Ising model on the rock-salt lattice, with J₁, J₂′, J₃ and J₄

The infinite rock-salt lattice consists of the integer points (x, y, z), of type A where x + y + z is even and B where it is odd, with metric R² = x² + y² + z². Each site has a spin σ = ±1, and H = Σ J σᵢσⱼ, counting each pair once, with couplings labelled by symmetry class.

class | R² | example | pairs per site
1 | 1 | (0,0,0) to (1,0,0), A–B | 3
2′ | 2 | (1,0,0) to (0,1,0), B–B | 3
3 | 3 | (0,0,0) to (1,1,1), A–B | 4
4 | 4 | (0,0,0) to (2,0,0), A–A | 3/2

Bound the ground-state energy per site, E₀, for (J₁, J₂′, J₃, J₄) = (5, 4, 1, −3), (−4, 4, −4, 3), (3, 3, 2, 1) and (4, 1, −1, −1).

With spatial averages C = ⟨σᵢσⱼ⟩, the energy per site is E = 3J₁C₁ + 3J₂′C₂′ + 4J₃C₃ + (3/2)J₄C₄. An inequality that holds in every state of a small cluster can be averaged over all the cluster's symmetry images. That makes it a linear constraint on these moments in any configuration, periodic or not. Below, a, b, c, … are the values on a cluster's sites, in order, and brackets give the classes of their pairs. Each step adds a constraint that the last optimum violates, and minimizes E again. The steps were picked from a wider search, with the final certificate known.

For (5, 4, 1, −3), E = 15C₁ + 12C₂′ + 4C₃ − (9/2)C₄. Term by term, E ≥ −71/2 at the moments (C₁, C₂′, C₃, C₄) = (−1, −1, −1, 1).
On the right triangle a (0,0,0), b (1,0,0), c (0,1,0) [ab, ac in class 1; bc in 2′], ⟨(a+b+c)²⟩ = 3 + 4C₁ + 2C₂′ ≥ 1, as the sum is odd, so L₁ = 1 + 2C₁ + C₂′ ≥ 0. It was −2 at the last optimum; now linear programming gives E ≥ −41/2 at (0, −1, −1, 1).
On the right triangle a (0,0,0), b (1,0,0), c (1,1,1) [ab in 1; bc in 2′; ac in 3], (a+b+c)² ≥ 1 gives L₂ = 1 + C₁ + C₂′ + C₃ ≥ 0. It was −1; now E ≥ −33/2 at (0, −1, 0, 1).
On (1,0,0), (0,1,0), (0,0,1) [all pairs in class 2′], (a+b+c)² ≥ 1 gives L₃ = 1 + 3C₂′ ≥ 0. It was −2; now E ≥ −89/6 at (−1/3, −1/3, −1/3, 1).
On a (0,0,0), b (1,0,0), c (0,1,0), d (0,0,1), e (1,1,1) [ab, ac, ad in 1; bc, bd, be, cd, ce, de in 2′; ae in 3], ⟨(a+b+c+d+e)²⟩ = 5 + 6C₁ + 12C₂′ + 2C₃ ≥ 1, so L₄ = 2 + 3C₁ + 6C₂′ + C₃ ≥ 0. It was −4/3; now E ≥ −14 at (−1/2, 0, −1/2, 1).
The certificate is E + 14 = (39/8)L₁ + (27/8)L₂ + (5/8)L₄ + (9/2)(1 − C₄), in which no term is negative. From above, a search of periodic cells suggests σ = +1 only at (1,0,0), (0,1,0), (0,0,1), with periods (2,0,0), (0,2,0), (0,0,2) (8-site cell). Per cell 18 of 24, 12 of 24, 24 of 32 and 0 of 12 pairs are antiparallel, which matches the optimum, so E₀ = −14.
Relative to the ordering energy (a uniformly random configuration’s energy minus this one’s), 14, the gap went 154%, 46%, 18%, 6.0%, 0, and dropping one constraint reopens it to 28% (L₁), 11% (L₂) or 6.0% (L₄). For general couplings the multipliers are (15J₁ − 6J₂′ − 12J₃)/8 on L₁, (3J₁ − 6J₂′ + 36J₃)/8 on L₂, (6J₂′ − 3J₁ − 4J₃)/8 on L₄ and −3J₄/2 on (1 − C₄). Varying J₄ alone, the proof holds for J₄ ≤ 0.

For (−4, 4, −4, 3), E = −12C₁ + 12C₂′ − 16C₃ + (9/2)C₄. With L₁ to L₄, E ≥ −73/2 at (1, −1/3, 1, −1).
On the sites of L₂, (b+c−a)² ≥ 1 gives L₅ = 1 − C₁ + C₂′ − C₃ ≥ 0. It was −4/3; now E ≥ −41/2 at (1, 1, 1, −1).
On (0,0,0), (2,0,0), (1,1,1) [ac, bc in 3; ab in 4], (a+b−c)² ≥ 1 gives L₆ = 1 − 2C₃ + C₄ ≥ 0. It was −2; now E ≥ −33/2 at (1, 0, 0, −1).
On the sites of L₁, (b+c−a)² ≥ 1 gives L₇ = 1 − 2C₁ + C₂′ ≥ 0. It was −1; now E ≥ −89/6 at (1/3, −1/3, 1/3, −1/3).
On the sites of L₄, ⟨(b+c+d+e−a)²⟩ = 5 − 6C₁ + 12C₂′ − 2C₃ ≥ 1, so L₈ = 2 − 3C₁ + 6C₂′ − C₃ ≥ 0. It was −4/3; now E ≥ −14 at (1/2, 0, 1/2, 0).
On a (1,0,−1), b (1,−1,0), c (0,0,0), d (1,0,0), e (2,0,0), f (1,1,0), g (0,0,1), k (1,1,1) [ad, bd, cd, cg, de, df, fk in 1; ab, ac, ae, af, bc, be, cf, ef in a further class 2, with R² = 2; dg, dk, gk in 2′; bg, ck, ek, fg in 3; bf, ce in 4; ag, ak, bk, eg in a further class 5, with R² = 5], ⟨(a−b−c+d−e−f+g+2k)²⟩ = 11 − 12C₁ + 10C₂′ − 12C₃ + 4C₄ ≥ 1, so L₉ = 5 − 6C₁ + 5C₂′ − 6C₃ + 2C₄ ≥ 0. It was −1; now E ≥ −181/14 at (1/7, −1/7, 5/7, 3/7).
On a (0,0,0), b (1,0,0), c (2,0,0), d (0,1,0), e (1,1,0), f (0,0,1), g (1,1,1), add these lines, whose means follow the arrows:
  −(ad + bc) − 2(be + eg) − 3(ab + af) → −12C₁
  4(bg + fg) + 3bf + 2dg + bd + df → 15C₂′
  −2cg − 4(ag + ef) → −10C₃
  ac → C₄
  2ae − 2ce → 0, in class 2
  cf − cd → 0, in class 5
Over 2⁷ states the least sum is −10, so L₁₀ = 10 − 12C₁ + 15C₂′ − 10C₃ + C₄ ≥ 0. It was −4/7; now E ≥ −51/4 at (1/4, 0, 3/4, 1/2).
The certificate is E + 51/4 = (21/8)L₅ + (37/16)L₆ + (15/16)L₉ + (5/16)L₁₀. Take σ = −1 only at (0,0,0), (1,1,1), (1,1,3), with periods (2,2,0), (2,0,2), (0,2,2) (16-site cell). Per cell 18 of 48, 24 of 48, 8 of 64 and 6 of 24 pairs are antiparallel, which matches the optimum, so E₀ = −51/4.
Relative to the ordering energy, 51/4, the gap went 186%, 61%, 29%, 16%, 9.8%, 1.4%, 0, and dropping one constraint reopens it to 2.7% (L₅), 14% (L₆), 5.9% (L₉) or 1.4% (L₁₀). As C₂′ = −(3/2)L₅ + (1/4)L₆ − (1/4)L₉ + (1/4)L₁₀, any configuration within ε of E₀ has −(4/7)ε ≤ C₂′ ≤ (4/5)ε.

For (3, 3, 2, 1), E = 9C₁ + 9C₂′ + 8C₃ + (3/2)C₄. With L₁ to L₁₀, E ≥ −10 at (−1/2, 0, −1/2, −1).
On the sites of L₆, (a+b+c)² ≥ 1 gives L₁₁ = 1 + 2C₃ + C₄ ≥ 0. It was −1; now E ≥ −17/2 at (−1/2, 0, −1/2, 0).
On a (0,0,0), b (1,0,0), c (2,0,0), d (1,1,0), e (0,0,1), f (1,1,1), add:
  2(ab + ae) + bc + bd + df → 7C₁
  2(be + bf + ef) → 6C₂′
  2(af + de) + cf → 5C₃
  ac → C₄
  ad − cd → 0, in class 2
Over 2⁶ states the least sum is −5, so L₁₂ = 5 + 7C₁ + 6C₂′ + 5C₃ + C₄ ≥ 0. It was −1; now E ≥ −107/14 at (−1/7, −1/7, −5/7, 3/7).
On a (1,1,−1), b (0,0,0), c (1,0,0), d (2,0,0), e (0,1,0), f (2,1,0), g (0,0,1), k (1,1,1), add:
  2(bc + be + bg + cd) + df → 9C₁
  2(ac + ck + eg + ek + gk) + ae + ce + cg − fk → 12C₂′
  3bk + 2(ab + ad + dk) → 9C₃
  2bd → 2C₄
  2ak − 2ef → 0, in a further class 4′, with R² = 4
  dg − bf → 0, in class 5
  ag − fg → 0, in a further class 6′, with R² = 6
Over 2⁸ states the least sum is −8, so L₁₃ = 8 + 9C₁ + 12C₂′ + 9C₃ + 2C₄ ≥ 0. It was −4/7; now E ≥ −15/2 at (−1/4, 0, −3/4, 1/2).
The certificate is E + 15/2 = (3/2)L₂ + (1/4)L₁₁ + (3/4)L₁₂ + (1/4)L₁₃. Take σ = −1 only at (0,0,0), (1,0,0), (0,1,0), (0,0,1), (1,0,2), (0,1,2), (0,0,3), with periods (2,2,0), (2,0,2), (0,2,2) (16-site cell). Per cell 30 of 48, 24 of 48, 56 of 64 and 6 of 24 pairs are antiparallel, which matches the optimum, so E₀ = −15/2.
Relative to the ordering energy, 15/2, the gap went 33%, 13%, 1.9%, 0, and dropping one constraint reopens it to 2.7% (L₂), 2.7% (L₁₁), 8.0% (L₁₂) or 1.9% (L₁₃). The simpler choice of σ = +1 only at (1,0,0), (0,1,0), (0,0,1), with periods (2,0,0), (0,2,0), (0,0,2) (8-site cell) has moments (−1/2, 0, −1/2, 1), so the certificate's nonzero terms are L₁₁ = 1 and L₁₃ = 1, and it lies (1/4)·1 + (1/4)·1 = 1/2 above the lower bound.

For (4, 1, −1, −1), E = 12C₁ + 3C₂′ − 4C₃ − (3/2)C₄. With L₁ to L₁₃, E ≥ −29/2 at (−1, 1, 1, 1).
On the sites of L₂, (a+b−c)² ≥ 1 gives L₁₄ = 1 + C₁ − C₂′ − C₃ ≥ 0. It was −2; now E ≥ −21/2 at (−1/3, −1/3, 1, 1).
The certificate is E + 21/2 = 5L₁ + 2L₁₄ + 2(1 − C₃) + (3/2)(1 − C₄). Take σ = −1 only where x + z ≡ 0 mod 2 (4-site cell). Per cell 8 of 12, 8 of 12, 0 of 16 and 0 of 6 pairs are antiparallel, which matches the optimum, so E₀ = −21/2.
Relative to the ordering energy, 21/2, the gap went 38%, 0, and dropping one constraint reopens it to 14% (L₁) or 38% (L₁₄). For general couplings the multipliers are J₁ + J₂′ on L₁, J₁ − 2J₂′ on L₁₄, 2J₂′ − J₁ − 4J₃ on (1 − C₃) and −3J₄/2 on (1 − C₄). Varying J₂′ alone, the proof holds for 0 ≤ J₂′ ≤ 2. Below 0 the structure is beaten by σ = +1 on type A and σ = −1 on type B, with moments (−1, 1, −1, 1).

The searches whose results were kept took 0.3 s, with candidate clusters and inequalities already listed.